Densest packings on the stacked triangular lattice that avoid given separations

The infinite stacked triangular lattice consists of the integer points (x, y, z), with metric R² = x² + xy + y² + 2z². Each site has an occupation n = 0 or 1. Pairs fall into symmetry classes, and no two particles may form a pair of an excluded class.

class | R² | example | pairs per site
1 | 1 | (0,0,0) to (1,0,0) | 3
2 | 2 | (0,0,0) to (0,0,1) | 1
3 | 3 | (0,0,0) to (1,0,1), Δz = ±1 | 6
3′ | 3 | (0,0,0) to (1,1,0), Δz = 0 | 3

Bound the greatest density θ of this hard-core gas, over all configurations, when the excluded classes are {1}, {1, 2}, {1, 2, 3} or {1, 2, 3, 3′}.

An inequality that holds in every state of a small cluster can be averaged over all the cluster's symmetry images. That makes it a linear constraint on θ = ⟨n⟩ in any configuration, periodic or not. Below, a, b, c, … are the values on a cluster's sites, in order, and brackets give the classes of their pairs.

Excluding {1}.
On the pair a (0,0,0), b (1,0,0) [excluded], ⟨(1−a)(1−b)⟩ = 1 − 2θ ≥ 0. Hence θ ≤ 1/2.
On the equilateral triangle a (0,0,0), b (1,0,0), c (0,1,0) [all pairs excluded], only one particle fits, so 1 − 3θ ≥ 0. Hence θ ≤ 1/3.
With particles only where x − y ≡ 0 mod 3 (3-site cell, space group P6/mmm), θ = 1/3 is attained.

Excluding {1, 2}. The bound θ ≤ 1/3 still holds.
With particles only where x − y − z ≡ 0 mod 3 (3-site cell, space group R-3m), θ = 1/3 is attained.

Excluding {1, 2, 3}.
On a (0,0,0), b (1,0,0), c (0,1,0), d (0,0,1), e (1,0,1), f (0,1,1) [all pairs excluded], only one particle fits, so 1 − 6θ ≥ 0. Hence θ ≤ 1/6.
With particles only where 2x − 2y + 3z ≡ 0 mod 6 (6-site cell, space group P6/mmm), θ = 1/6 is attained.

Excluding {1, 2, 3, 3′}.
On a (1,−1,0), b (0,0,0), c (1,0,0), d (2,0,0), e (0,1,0), f (1,1,0), g (0,0,1), k (1,0,1), l (2,0,1), m (0,1,1), o (1,1,1), add these lines, whose means follow the arrows:
  l − (b + c + d + e + f + g + k + m + o) → −8θ
  bd − gl → 0, in a further class 4, with R² = 4
  bo + dm + fg − el − 2al → 0, in a further class 5, with R² = 5
  dg − bl → 0, in a further class 6, with R² = 6
Over 24 allowed states the least sum is −1, so 1 − 8θ ≥ 0. Hence θ ≤ 1/8.
With particles only at (0,0,0), with periods (2,0,0), (0,2,0), (0,0,2) (8-site cell, space group P6/mmm), θ = 1/8 is attained.

excluded classes | sites in the largest cluster that the bound uses | upper bound | packing's density | gap relative to that density
{1} | 3 | 1/3 | 1/3 | 0
{1, 2} | 3 | 1/3 | 1/3 | 0
{1, 2, 3} | 6 | 1/6 | 1/6 | 0
{1, 2, 3, 3′} | 11 | 1/8 | 1/8 | 0